The transverse-field Ising model on a 12-site fragment of the face-centred cubic lattice, at Γ = 1

With Pauli matrices on 12 sites, H = C − Γ Σ Xᵢ and C = Σ J ZᵢZⱼ over 19 bonds:
J = 1 on 1–2, 1–4, 2–4, 3–5, 6–7, 8–10, 9–11, 9–12, 11–12
J = −1 on 1–5, 2–3, 2–5, 4–5, 5–7, 6–8, 8–9, 8–11, 8–12, 10–11
Bound the lowest energy E₀.

Bounds are rounded outwards (lower ones down, upper ones up), and the values g(b) are rounded down before they are summed. Errors come from the printed bounds.

C is least, −11, in 2 configurations, such as {1,4,5,7,10,11} down, which frustrates 1–4, 2–5, 8–11, 9–12. So −11 − 12×1 = −23 ≤ E₀ ≤ −12, the energy with every X = 1. Give each site half of its bonds' energy, of size at most ½Σ|J|. Xᵢ anticommutes with that, so E₀ ≥ −4×√(1² + 1²) − 4×√(1² + 1.5²) − 2×√(1² + 2²) − 2×√(1² + 2.5²) ≥ −22.726. That ignores frustration. Sharing out only 0.4C, and bounding the rest by C's minimum, E₀ ≥ −0.6×11 − 4×√(1² + 0.4²) − 4×√(1² + 0.6²) − 2×√(1² + 0.8²) − 2×√(1² + 1²) ≥ −20.963.

No off-diagonal element is positive, so E₀ ≥ min Hψ/ψ over configurations, for any ψ > 0 (Barta). Take ψ = r^(C/2) with r = 0.718. If flipping site i raises C by 2bᵢ, then Hψ/ψ = Σ g(bᵢ) with g(b) = −b/2 − 0.718ᵇ, which is at least −2.691 at b = 5, −2.266 at 4, −1.871 at 3, −1.516 at 2, −1.218 at 1, −1 at 0, −0.893 at −1, −0.94 at −2, −1.202 at −3, −1.763 at −4, −2.741 at −5. The worst configuration at each value of C:
C | configurations | down spins of the worst | Hψ/ψ
−11 | 2 | {1,4,5,7,10,11} | 2g(3) + 6g(2) + 4g(1) ≥ −17.71
−9 | 30 | {2,3,6,8,9} | 2g(3) + 5g(2) + 3g(1) + g(0) + g(−1) ≥ −16.869
−7 | 170 | {1,4,5,7,10} | g(5) + g(3) + 4g(2) + 2g(1) + g(0) + 2g(−1) + g(−2) ≥ −16.788
−5 | 478 | {1,4,7,10,11} | g(4) + g(3) + 3g(2) + 2g(1) + 2g(0) + 2g(−1) + g(−3) ≥ −16.109
−3 | 786 | {2,3,6,8} | g(3) + 5g(2) + 2g(1) + g(−1) + g(−2) + 2g(−3) ≥ −16.124
−1 | 846 | {1,4,5,7,8} | g(3) + 4g(2) + 2g(1) + g(0) + g(−2) + 3g(−3) ≥ −15.917
1 | 658 | {2,3,6,8,10} | g(3) + 4g(2) + 2g(1) + g(−2) + 3g(−3) + g(−4) ≥ −16.68
3 | 422 | {1,4,5,7,8,10} | g(3) + 3g(2) + 2g(1) + g(0) + g(−2) + 2g(−3) + g(−4) + g(−5) ≥ −17.703
5 | 278 | {2,3,8,10} | g(3) + 2g(2) + 2g(1) + g(0) + 2g(−2) + 2g(−3) + g(−4) + g(−5) ≥ −17.127
7 | 202 | {1,2,4,7,10} | g(5) + g(2) + 2g(0) + 2g(−1) + 2g(−2) + 2g(−3) + g(−4) + g(−5) ≥ −16.781
9 | 126 | {3,5,10} | g(5) + 2g(0) + 2g(−1) + 3g(−2) + 2g(−3) + g(−4) + g(−5) ≥ −16.205
11 | 58 | {3,5,6,8} | 2g(2) + g(0) + g(−1) + 2g(−2) + 4g(−3) + g(−4) + g(−5) ≥ −16.117
13 | 22 | {1,2,4,7,8} | g(2) + 2g(0) + 2g(−2) + 5g(−3) + g(−4) + g(−5) ≥ −15.91
15 | 10 | {3,5,6,8,10} | g(2) + g(0) + 2g(−2) + 5g(−3) + 2g(−4) + g(−5) ≥ −16.673
17 | 6 | {1,2,4,7,8,10} | 2g(0) + 2g(−2) + 4g(−3) + 2g(−4) + 2g(−5) ≥ −17.696
19 | 2 | {3,5,8,10} | 4g(−2) + 4g(−3) + 2g(−4) + 2g(−5) ≥ −17.576
So Barta's bound is E₀ ≥ −17.71.

The eigenvector certifies −15.24937 ≤ E₀ ≤ −15.24936. It has mean X ≈ 0.75, and weight ≈ 0.095 on the 2 minima of C. Optimized Barta and Rayleigh bounds, with sizes counted after symmetry, and errors from that upper end relative to the 3.24936 that it gains below −12:
  log ψ ∝ C (1 parameter): −17.705 (76%) and −14.989 (8.0%)
  a weight per bond (8 parameters): −16.327 (33%) and −15.108 (4.4%)
  + ZᵢZⱼ at distance 2 (13 parameters, 0.2 s): −15.621 (11%) and −15.220 (0.90%)
  + all ZᵢZⱼ (26 parameters, 0.2 s): −15.533 (8.7%) and −15.2406 (0.27%)
  + any function of each bᵢ (32 parameters, 0.4 s): −15.409 (4.9%) and −15.2434 (0.18%)
Minimizing ⟨H⟩ subject only to ⟨O†O⟩ ≥ 0 needs no enumeration. It gives −15.640 (12%; 83 moments) with O spanned by 1 and single Paulis, −15.640 (12%; 187 moments) with bond ZZ too and −15.276 (0.82%; 1169 moments, 2 s) with all bond strings.

The two simple lower bounds at other fields, each retuned, with wC shared out among the sites and the rest bounded by C's minimum:
Γ | w | anticommutation ≥ | r | Barta ≥ | E₀ ≤
0.25 | 0.1 | −13.50 | 0.522 | −12.01 | −11.24
3 | 1 | −41.09 | 0.865 | −38.74 | −37.28
10 | 1 | −121.66 | 0.953 | −120.95 | −120.44